Stark shift of 1-methylazetidine at 100 kV/cm

Treat 1-methylazetidine (SMILES CN1CCC1), in one puckered conformation, as a rigid rotor with principal axes a, b and c, ignoring nuclear spin and any torsion or inversion (whose tunnelling can average away a component of a real dipole). Its calculated dipole (B3LYP/def2-SVPD) is 0.21 D along the a axis and 0.69 D along the c axis. With no angular momentum about the field, a state is a function of the field's direction n = (x, y, z) in the frame (a, b, c). In GHz, with its rounded rotational constants, a coupling of 0.5034 per D·kV/cm and L = −i n×∇ on the unit sphere,

H = 10.5 L_x² + 4.47 L_y² + 3.51 L_z² − 10.6x − 34.7z.

Bound its lowest eigenvalue E, and how well 100 kV/cm orients the dipole. All claims are about this model, not about experiment.

Bounds, including derived ones and any figure marked "at least", are rounded outwards (lower ones down, upper ones up), and the field term's minimum is rounded down. Gaps and percentages come from the printed bounds.

The field term alone gives E ≥ −36.2830. To use the kinetic energy, take Barta's bound E ≥ min Hψ/ψ with ψ = exp(k·n). The linear part of this local energy is (7.98k_x − 10.6)x + (14.97k_z − 34.7)z, when k_y = 0, and the rest is −10.5(n×k)_x² − 4.47(n×k)_y² − 3.51(n×k)_z². Cancelling the linear part, with k ≈ (1.33, 0, 2.32), proves E ≥ −62.7, worse than before. The better choice k = (0.5, 0, 1.1) has

Hψ/ψ ≈ −6.61x − 18.233z − 5.409x² + 4.917xz − 13.583y² − 1.118z².

Add 13.59(x² + y² + z² − 1), which is zero, and complete the squares:

8.181(x + 0.3005z − 0.404)² + 0.0075y² + 11.73(z − 0.6923)² − 20.549.

Done in exact fractions, this gives E ≥ −20.55.

From above, k = (0.6, 0, 1.44) has |⟨n⟩| = coth 2|k| − 1/(2|k|) = 0.683395, with |k| = 1.56000, and energy (0.683395/1.56000)(3.99·0.6² + 7.485·1.44² − 10.6·0.6 − 34.7·1.44). Hence E ≤ −17.24.

For a convergent ladder, keep the spherical harmonics up to J, and within the rest replace the field term by its minimum, about −36.2830. That lowers H and leaves only shell J + 1 coupled; higher shells lie above 3.51(J + 2)(J + 3) − 36.2830. At J = 0 the coupled levels solve E = −10.6²/[3(−28.30 − E)] − 34.7²/[3(−21.31 − E)], the rest of shell 1 lies at −22.27, and the bound is the least of all these.

J | lower | Ritz (upper) | gap/|E| | time
0 | −35 | 0 | 201% | 4 ms
1 | −21.6 | −15.0 | 38% | 6 ms
2 | −17.59 | −17.27 | 1.8% | 6 ms
3 | −17.4453 | −17.4376 | 0.044% | 6 ms
4 | −17.44300 | −17.44288 | 0.00069% | 7 ms
5 | −17.442969 | −17.442967 | 1.1×10⁻⁵% | 10 ms

So the exponentials miss E by 18% from below and 1.2% from above, and the ladder passes them at J = 2 and J = 2. Second-order perturbation theory, −(10.6²/7.98 + 34.7²/14.97)/3 = −31.5, is too low by at least 14. Harmonic libration about the field, with quanta 18.01 and 26.81, gives half their sum less 36.2830, or −13.87, too high by at least 3.5. Taken alone, the dipole along a gives [−3.5840, −3.5839] and the dipole along c gives [−15.988, −15.987]; their sum is too low by at least 2.1.

E is concave in the field, and its slope against the relative field is −√(10.6² + 34.7²)⟨cos⟩, for the angle between dipole and field. At 99 and 101 kV/cm it is at least −17.19435 and −17.69219, against at most −17.44296 midway. So (−17.19435 + 17.44296)/0.01 ≤ √(10.6² + 34.7²)⟨cos⟩ ≤ (−17.44296 + 17.69219)/0.01, and for 1-methylazetidine ⟨cos⟩ lies in [0.6851, 0.6870]. The last Ritz state has ⟨n⟩ = (0.267, 0, 0.636), uncertified, for a dipole along (0.292, 0, 0.956). The next eigenvalue of this H, 7.98 above E without a field, lies in [−1.200698, −1.200680] by the last row's matrices, which is 16.2422 to 16.2423 above it.

Gaps and ratios use the printed bounds unless stated. Intermediate decimals and uncertified values are each rounded from full precision. The comparisons with E use the table's best bounds, which are tighter than the worked exponentials'.